Cutting a 12-site piece of the triangular lattice into fragments: lower bounds in the Hubbard model

The sites, with one orbital each, lie on a triangular grid:

     1
   2   3   4   5
 6   7   8   9
      10  11
        12

The 22 nearest-neighbour bonds are 1–2–3–4–5, 6–7–8–9, 10–11–12, 1–3, 2–6, 2–7, 3–7, 3–8, 4–8, 4–9, 5–9, 7–10, 8–10, 8–11, 9–11 and 10–12. The Hamiltonian is H = −t Σ hᵢⱼ + U Σ nᵢ↑nᵢ↓, where hᵢⱼ = Σσ (c†ᵢσ cⱼσ + h.c.) hops along a bond. Here t = 1 and U = 4, so energies are in units of t.

We bound E₀, the lowest energy of this finite lattice model with eight electrons, using interacting pieces of at most four sites.

Bounds are rounded outwards (lower ones down, upper ones up), unless marked “about”. Gaps and percentages come from the printed numbers.

From above, the best determinant found, with Sᶻ = 1, gives −13.636 and a Lanczos vector of spin 1 over 245,025 determinants gives E₀ ≤ −14.775, with a hopping energy of −17.1. For a lower bound, put xᵢ = nᵢ − 1 and qᵢ = xᵢ²/2. Since Σxᵢ = −4, the on-site terms equal 4Σqᵢ − 8, and any multiple μ(Σxᵢ + 4) can be subtracted. If H is cut into pieces, E₀ is at least the sum of their lowest eigenvalues, each taken over all electron numbers N and spins S (Anderson's bound).

Start with the bonds. Each term is shared equally among those of the 22 pieces that contain it. Here μ = −4.2, which leaves a constant of 8.8. Like pieces share a row.

piece | how many | N, S | energy ≥
−h₁₂ + 2q₁ + q₂ + 2.1x₁ + 1.05x₂ | 6 | 1, 1/2 | −1.863
−h₁₃ + 2q₁ + 0.8q₃ + 2.1x₁ + 0.84x₃ | 2 | 1, 1/2 | −1.824
−h₂₃ + q₂ + 0.8q₃ + 1.05x₂ + 0.84x₃ | 4 | 2, 0 | −1.607
−h₃₇ + 0.8(q₃ + q₇) + 0.84(x₃ + x₇) | 1 | 2, 0 | −1.640
−h₃₈ + 0.8q₃ + (2/3)q₈ + 0.84x₃ + 0.7x₈ | 2 | 2, 0 | −1.671
−h₄₈ + q₄ + (2/3)q₈ + 1.05x₄ + 0.7x₈ | 4 | 2, 0 | −1.647
−h₄₉ + q₄ + q₉ + 1.05(x₄ + x₉) | 3 | 2, 0 | −1.562

So E₀ ≥ 8.8 − 6×1.863 − 2×1.824 − 4×1.607 − 1.640 − 2×1.671 − 4×1.647 − 3×1.562 = −28.710. The pieces' ground states disagree: ⟨q₃⟩ is 0.172 in {1, 3} but 0.206 in {3, 8} (the symmetry-averaged trial state has 0.231). Moving a little of a term to the piece where it contributes the higher energy raises the sum.

The next table tunes the shares, then adds a free-electron piece that spans the whole graph (its minimum is −Σ|one-electron levels|), and then lets overlapping pieces trade terms Sᵢ·Sⱼ, xᵢxⱼ and longer hops that cancel in the sum. Each entry has its own tuned μ.

pieces | how many | sites in each | equal | tuned | free piece | trades | gap/hopping energy | seconds
bonds | 22 | 2 | −28.67 | −27.60 | −17.83 | −17.83 | 18% | 1.4
connected triples | 47 | 3 | −26.41 | −25.16 | −17.73 | −17.14 | 14% | 11
triangles | 11 | 3 | −25.30 | −25.17 | −17.74 | −17.72 | 17% | 1.6
connected sets of four | 99 | 4 | −22.86 | −18.65 | −17.02 | −16.41 | 9.6% | 79
fused triangles (joined in pairs where they share a bond) | 11 | 4 | −20.39 | −18.95 | −17.04 | −16.73 | 11% | 1.3

For the connected sets of four, the three steps remove 52%, 20% and 8% of the equal shares' gap. Without the free piece, the tuned bonds, connected triples, triangles, connected sets of four and fused triangles do worse than simply dropping U, which gives about −18.43.

Here is a whole certificate on the fused triangles, with the shares from the column “free piece” rounded. Here μ = −1.8, which leaves a constant of −0.8. Five pieces are left with no terms. Copies are images under the symmetry (1↔6, 3↔7, 4↔10, 5↔12, 9↔11). A piece's slack is its mean in the symmetry-averaged trial state less its bound.

piece | copies | N, S | energy ≥ | slack
−0.45h₁₂ − 0.5h₁₃ − 0.05h₂₃ − 0.25(h₂₇ + h₃₇) + 4q₁ + 2q₂ + 2.2q₃ + 1.05q₇ + 1.5x₁ + 0.7(x₂ + x₃) + 0.4x₇ | 2 | 3, 1/2 | −0.639 | 0.291
−0.2(h₃₄ + h₄₉) − 0.1(h₃₈ + h₈₉) − 0.05h₄₈ + 0.75q₃ + 1.65q₄ + 0.4q₈ + 1.05q₉ + 0.25x₃ + 0.65x₄ + 0.1x₈ + 0.45x₉ | 2 | 2, 0 | −0.306 | 0.203
−0.45h₄₅ − 0.3h₄₈ − 0.05h₄₉ − 0.6h₅₉ − 0.35h₈₉ + 2.35q₄ + 4q₅ + 1.6q₈ + 2.95q₉ + 0.65x₄ + 1.65x₅ + 0.6x₈ + 0.95x₉ | 2 | 3, 1/2 | −0.716 | 0.290
−0.55(h₁₂ + h₂₆ + h₄₅ + h₈₉ + h₈,₁₁ + h₁₀,₁₂) − 0.5(h₁₃ + h₃₇ + h₆₇) − 0.7(h₂₃ + h₂₇) − 0.8(h₃₄ + h₇,₁₀) − 0.9(h₃₈ + h₇₈) − 0.65(h₄₈ + h₈,₁₀) − 0.75(h₄₉ + h₁₀,₁₁) − 0.4(h₅₉ + h₁₁,₁₂) − h₉,₁₁ + 0.3(x₁ + x₆) + 0.4(x₂ + x₈ + x₉ + x₁₁) + 0.45(x₃ + x₇) + 0.5(x₄ + x₁₀) + 0.15(x₅ + x₁₂) | 1 | free | −13.063 | 0.843

So E₀ ≥ −0.8 − 2×0.639 − 2×0.306 − 2×0.716 − 13.063 = −17.185. The slacks of all copies add up to 2.411, which is this certificate's gap up to rounding, and 35% of that lies in the free piece. The best entry in the table of all the cuts gives −16.41 ≤ E₀ ≤ −14.775.